Weighted Anderson clusters for the spin-3/2 Heisenberg J₁–J₂ chain

Each site n ∈ ℤ has a spin Sₙ of length 3/2 (ħ = 1), and

H = Σₙ [Sₙ·Sₙ₊₁ + Sₙ·Sₙ₊₂].

Bound the ground-state energy per site, e, by sharing each coupling among its copies in a finite cluster, equally and then optimally.

Gaps come from the printed, rounded bounds.

If the translates of K add up to H, then e is at least K's lowest level. All bounds are verified and rounded outwards. On S₁S₂S₃, equal shares give

K = (1/2) (S₁·S₂ + S₂·S₃) + S₁·S₃.

For total spin ½, with S₁ + S₂ of length 1 or 2, the matrix is [[−13/4, −√3/4], [−√3/4, −15/4]]. The sectors of K begin at −4 for total spin ½ (2 multiplets), −3.75 for 3/2 (4), −2 for 5/2 (3), 0.75 for 7/2 (2) and 4.5 for 9/2 (1). So e ≥ −4.

On S₁…S₄, equal shares give

K = (1/3) (S₁·S₂ + S₂·S₃ + S₃·S₄) + (1/2) (S₁·S₃ + S₂·S₄).

For total spin 0, with S₁ + S₂ of length 0, 1, 2 or 3, the matrix is [[−5/2, −5√3/6, 0, 0], [−5√3/6, −5/2, −4√15/15, 0], [0, −4√15/15, −5/2, −√35/10], [0, 0, −√35/10, −5/2]]. The lowest sectors of K begin at −4.3104 for total spin 0 (4 multiplets), −3.886 for 1 (9), −3.041 for 2 (11) and −1.776 for 3 (10). The lowest is a root of 12λ⁴ + 120λ³ + 408λ² + 540λ + 215. So e ≥ −4.311.

The lowest multiplet has ⟨S₁·S₂⟩ = −2.56, ⟨S₂·S₃⟩ = 2.12 and ⟨S₃·S₄⟩ = −2.56. To first order, moving part of a positive coupling to a copy with a higher mean raises the level. Optimizing and rounding gives

K = 0.25 S₁·S₂ + 0.5 S₂·S₃ + 0.25 S₃·S₄ + 0.5 S₁·S₃ + 0.5 S₂·S₄.

For total spin 0, with S₁ + S₂ of length 0, 1, 2 or 3, the matrix is [[−15/8, −5√3/8, 0, 0], [−5√3/8, −17/8, −√15/5, 0], [0, −√15/5, −21/8, −3√35/40], [0, 0, −3√35/40, −27/8]]. The lowest sectors of K begin at −3.75 for total spin 0, −3.744 for 1, −3.191 for 2 and −2.081 for 3. So e ≥ −3.75.

Matrix-product states of bond dimension χ give e ≤ −2.597 (χ = 2), −2.848 (χ = 4), −2.967 (χ = 8), −3.054 (χ = 16), −3.087 (χ = 32) and −3.095 (χ = 48). The table has each cluster's lower bound with equal shares, that level's total spin, and the bound with optimized shares. A gap is the distance to −3.095 as a fraction of |e| ≈ 3.095.

cluster | states | equal shares | total spin | gap | optimized | gap | time
S₁S₂S₃ | 64 | −4 | ½ | 29% | −4 | 29% | 0.01 s
S₁…S₄ | 256 | −4.311 | 0 | 39% | −3.75 | 21% | 0.01 s
S₁…S₅ | 1024 | −3.644 | ½ | 18% | −3.334 | 7.7% | 0.03 s
S₁…S₆ | 4096 | −3.705 | 0 | 20% | −3.299 | 6.6% | 0.3 s
S₁…S₇ | 16384 | −3.467 | ½ | 12% | −3.279 | 5.9% | 0.7 s

So −3.279 ≤ e ≤ −3.095. The lower bound comes from the row S₁…S₇, by a separate certificate that is not printed. Optimized, S₁…S₅ already beats the −3.467 of seven spins with equal shares. On S₁…S₆ optimizing gains 0.406. With the rest kept equal, reweighting Sₙ·Sₙ₊₁ alone recovers 99% of the unrounded gain; Sₙ·Sₙ₊₂ alone, 12% (separate gains need not add up).

On S₁…S₇, the rounded shares below, listed from left to right, prove e ≥ −3.284. This cluster's −3.279 in the table above uses the shares before rounding. At the optimum, some state of the lowest level gives all copies of a term one mean. The means are uncertified.

term | copies' means at equal shares | new shares | common mean at the optimum | trial state
Sₙ·Sₙ₊₁ | −2.05, 0.73, −0.92, −0.92, 0.73, −2.05 | 0.07, 0.17, 0.26, 0.26, 0.17, 0.07 | −0.696 | −0.685
Sₙ·Sₙ₊₂ | −2.91, −2.85, −2.09, −2.85, −2.91 | 0.18, 0.14, 0.36, 0.14, 0.18 | −2.582 | −2.411

Periodic rings have the uncertified energies per site −3.0000 for 6 sites (above [−3.279, −3.095]), −3.2385 for 7 (inside) and −3.0598 for 8 (above).

With coupling J on Sₙ·Sₙ₊₂, the cluster S₁…S₄ has these rounded best shares. The upper bounds use χ ≤ 16.

J | equal-share bound | shares of Sₙ·Sₙ₊₁ | Sₙ·Sₙ₊₂ | e ≥ | e ≤
0.25 | −2.575 | 0.25, 0.5, 0.25 | 0.125, 0.125 | −2.4375 | −2.394
0.5 | −2.781 | 0.25, 0.5, 0.25 | 0.25, 0.25 | −2.375 | −2.182
1.5 | −6.021 | 0.25, 0.5, 0.25 | 0.75, 0.75 | −5.625 | −4.313
2 | −7.799 | 0.5, 0.5, 0 | 1, 1 | −7.5 | −5.682